Zero-range trimers of two identical ²³Na bosons and one ¹³³Cs atom

Two identical ²³Na bosons and one ¹³³Cs atom are at rest in the continuum, with orbital angular momentum L = 0. Units are such that ħ²/2m = 1 and 23/133. The ²³Na–¹³³Cs and ²³Na–²³Na pairs have zero-range s-wave forces, which act only while the third particle's wave number q is below Λ = 1. The scattering length is a₁ = −30, −100, −3000, ∞, 1000, 300 or 20 for the first, with a₂ = ∞. Enclose the trimers' energies E = −B.

Bounds and ranges are rounded outwards (lower ends down, upper ends up), with λ and each entry of Schur's maximum rounded up. Percentage excesses and successive ratios come from the printed bounds.

Counting levels. Below the dimer threshold, the number of levels under −B equals the number of eigenvalues above 1 of the Skorniakov–Ter-Martirosian kernel K(q, q′) on 0 < q < Λ (Birman–Schwinger). With k = ħ²/2m, a pair ij and its spectator l have kinetic energy κp² + νq², where κ = kᵢ + kⱼ and ν = kₗ + kᵢkⱼ/κ, and d(q) is the pair's inverse scattering amplitude. Passing a particle k from a pair κ to a pair κ′ contributes w/(π sin φ) times the Legendre function Q₀(z) = artanh(1/z), where sin φ = k/√(κκ′) and w counts the exchanges:
²³Na–¹³³Cs has κ = 156/133 and ν = 179/156, so d₁(q) = √(0.9783q² + (133/156)B) − 1/a₁;
²³Na–²³Na has κ = 2 and ν ≈ 0.6729, so d₂(q) = √(0.3365q² + (1/2)B) − 1/a₂;
w = 1 and sin φ ≈ 0.1474 give K₁₁ ≈ 2.159 Q₀[((156/133)q² + (156/133)q′² + B)/((46/133)qq′)]/√(d₁(q) d₁(q′));
w = √2 and sin φ ≈ 0.6529 give K₁₂ ≈ 0.6895 Q₀[(2q² + (156/133)q′² + B)/(2qq′)]/√(d₁(q) d₂(q′)).
K is symmetric, and its other blocks vanish. These decimals are rounded, and everything is calculated from the unrounded κ, ν and sin φ.

Scale invariance. At B = 1/a = 0 and without the cut-off, each block multiplies q^(is − 1/2) by 2w sinh(φs)/[s sin 2φ cosh(πs/2)], with q measured in units of √κ. At s = 0 these form the matrix [1.0147, 2.0344; 2.0344, 0], whose top eigenvalue is at most λ = 2.605. It falls to 1 at s₀ ∈ [1.07688, 1.07689], so when every a is infinite there is an Efimov tower, with energy ratios tending to exp(2π/s₀) ≈ 341.9. Since Q₀ is positive and falls as B grows, Schur's test rules out levels below −B if d(q) ≥ λq√(ν/κ) for all q < Λ. Take a₁ = 300, where the threshold is at B ≈ 1.303×10⁻⁵. The worst q is Λ, so B ≤ max of κ(λΛ√(ν/κ) + 1/a)² − νΛ², that is of 6.66 and 3.90.

Sharper tests. A trace of K² or K⁴ below 1 also excludes levels. For two-sided bounds, K is interpolated at n Gauss points on each of about 5 panels (more at shallower depths). Analyticity bounds the error in the Hilbert–Schmidt norm by a δ ∝ 3⁻ⁿ, and no eigenvalue moves by more. For the lowest level:
test | B ≥ | B ≤ | its excess over the best lower bound | time
Schur's test | – | 6.66 | 11673% | <0.01 s
tr K² < 1 | – | 0.100 | 77% | 0.07 s
tr K⁴ < 1 | – | 0.0638 | 13% | 0.06 s
n = 7, δ ≈ 0.12 | 0.030 | 0.11 | 94% | 0.09 s
n = 10, δ ≈ 0.0046 | 0.0553 | 0.0579 | 2.4% | 0.1 s
n = 14, δ ≈ 5.7×10⁻⁵ | 0.056553 | 0.056586 | 0.029% | 0.1 s
n = 19, δ ≈ 2.3×10⁻⁷ | 0.05656951 | 0.05656976 | 0.00044% | 0.1 s
At that level K's largest eigenvalues in size are about 1.000, −0.609, 0.186, −0.120 and 0.036; all but the 1 are slack in the traces. The leading eigenvector is 62% ²³Na–¹³³Cs and 38% ²³Na–²³Na. As the depth below threshold shrinks, the three highest eigenvalues rise (uncertified; the trace runs over all, unrounded):
depth | first | second | third | tr K²
6 | 0.0366 | 0.00013 | 6.9×10⁻⁷ | 0.001847
0.6 | 0.3517 | 0.0184 | 0.00122 | 0.1691
0.06 | 0.9843 | 0.1794 | 0.0345 | 1.375
0.006 | 1.502 | 0.4917 | 0.1533 | 3.472
0.0006 | 1.850 | 0.8410 | 0.3457 | 5.876
6×10⁻⁶ | 2.342 | 1.481 | 0.7997 | 11.47
6×10⁻⁸ | 2.662 | 1.735 | 0.9711 | 14.69

The spectrum, with n = 19 (14 for the last column) and up to five levels. Depths are measured from the threshold.
a₁ | threshold B | depths of the levels | any other is shallower than
−30 | 0 | [0.04616, 0.04617] | 1×10⁻⁹
−100 | 0 | [0.05264, 0.05265]; [3.615×10⁻⁵, 3.616×10⁻⁵] | 1×10⁻⁹
−3000 | 0 | [0.05547, 0.05548]; [0.0001518, 0.0001519]; [2.095×10⁻⁷, 2.096×10⁻⁷] | 1×10⁻⁹
∞ | 0 | [0.055571, 0.055572]; [0.00015742, 0.00015743]; [4.6035×10⁻⁷, 4.6038×10⁻⁷]; [1.3462×10⁻⁹, 1.3465×10⁻⁹] | 1×10⁻⁹
1000 | 1.173×10⁻⁶ | [0.05586, 0.05587]; [0.0001736, 0.0001737]; [8.151×10⁻⁷, 8.152×10⁻⁷] | 1×10⁻⁹
300 | 1.303×10⁻⁵ | [0.05655, 0.05656]; [0.0002066, 0.0002067] | 1×10⁻⁹
20 | 0.002932 | [0.06875, 0.06876]; [3.225×10⁻⁵, 3.226×10⁻⁵] | 3×10⁻⁷
At a = ∞ successive ratios lie in [352.9, 353.1], [341.9, 342.0] and [341.8, 342.0], against the limit of about 341.9.